The vorticity at which a superconducting disc nucleates in a non-uniform field

The linearized Ginzburg–Landau operator H = (−i∇ − A)² acts on the continuum disc r < 1, with ∂ψ/∂r = −2ψ at r = 1. The field is B = 6 − 4r², so A_φ = 3r − r³. Which angular factor e^(imφ) has the lowest level E, and what is E?

Bounds are rounded outwards (lower ones down, upper ones up). Gaps come from the printed numbers.

The enclosed flux is Φ = 3r² − r⁴ quanta, and sector m has the potential (m − Φ)²/r². Since 0 ≤ Φ ≤ 2, any m < 0 or m > 2 has a higher potential everywhere than the nearer of those two, and can't be lowest. Put x = r² and write the radial function as r^|m| f(x). For f > 0 obeying the boundary conditions, a sector's lowest level lies within the range of Hf/f (Barta). When its numerator and denominator are expanded in x^j(1 − x)^(n − j), with n the larger degree, Hf/f is a weighted mean of the ratios of their coefficients. Numerical solutions suggest separating the sectors at 5.1.

m = 0: Hf = −4x f″ − 4f′ + (9x − 6x² + x³)f, with f′(1) = −f(1).
  f = 20 − 23x + 15x² − 6x³ + x⁴, f′ = −23 + 30x − 18x² + 4x³,
  Hf/f = (92 − 60x − 111x² + 229x³ − 167x⁴ + 60x⁵ − 12x⁶ + x⁷)/(20 − 23x + 15x² − 6x³ + x⁴).
The ratios are 92/20 ≈ 4.60, 584/117 ≈ 4.99, 1461/297 ≈ 4.92, 1994/424 ≈ 4.70, 1659/367 ≈ 4.52, 855/192 ≈ 4.45, 252/56 ≈ 4.50, 32/7 ≈ 4.57, all below 5.1.

m = 1: Hf = −4x f″ − 8f′ − (6 − 11x + 6x² − x³)f, with f′(1) = −(3/2)f(1).
  f = 25 − 37x + 30x² − 17x³ + 6x⁴ − x⁵, f′ = −37 + 60x − 51x² + 24x³ − 5x⁴,
  Hf/f = (146 − 223x + 79x² + 199x³ − 320x⁴ + 204x⁵ − 64x⁶ + 12x⁷ − x⁸)/(25 − 37x + 30x² − 17x³ + 6x⁴ − x⁵).
The ratios are 146/25 ≈ 5.84, 945/163 ≈ 5.80, 2606/471 ≈ 5.53, 4166/786 ≈ 5.30, 4275/826 ≈ 5.18, 2865/558 ≈ 5.13, 1208/236 ≈ 5.12, 292/57 ≈ 5.12, 32/6 ≈ 5.33, all above 5.1.

m = 2: Hf = −4x f″ − 12f′ − (12 − 13x + 6x² − x³)f, with f′(1) = −2f(1).
  f = 6 − 10x + 7x² − 2x³, f′ = −10 + 14x − 6x²,
  Hf/f = (48 − 26x − 130x² + 181x³ − 78x⁴ + 19x⁵ − 2x⁶)/(6 − 10x + 7x² − 2x³).
The ratios are 48/6 ≈ 8.00, 262/26 ≈ 10.08, 460/47 ≈ 9.79, 361/46 ≈ 7.85, 145/26 ≈ 5.58, 44/8 ≈ 5.50, 12/1 ≈ 12.00, all above 5.1.

So the ground state has m = 0. Polynomials fitted to flatten Hf/f about the numerical energies, checked exactly, for it and for m = 1, which lies about 0.664 higher:
degree | E ≥ | E ≤ | m = 1 level ≥ | ≤ | E's gap/splitting | seconds
3 | 4.34 | 4.94 | 4.7 | 5.9 | 0.90 | 0.01
4 | 4.659 | 4.754 | 5.28 | 5.46 | 0.14 | 0.02
6 | 4.7147 | 4.7164 | 5.3781 | 5.3810 | 0.0026 | 0.02
8 | 4.715575 | 4.715591 | 5.379534 | 5.379561 | 2.4e-5 | 0.03
11 | 4.7155828135 | 4.7155828214 | 5.379547320 | 5.379547334 | 1.2e-8 | 0.04

The candidate sectors' lowest levels are about 4.716 (m = 0), 5.380 (m = 1) and 8.284 (m = 2).

The lowest sector as B is scaled:
factor | m | lower | upper
0.3 | 0 | 2.7602 | 2.7603
0.55 | 0 | 3.2310 | 3.2311
0.85 | 0 | 4.1361 | 4.1362
1 | 0 | 4.7155 | 4.7156
1.1 | 0 | 5.1442 | 5.1443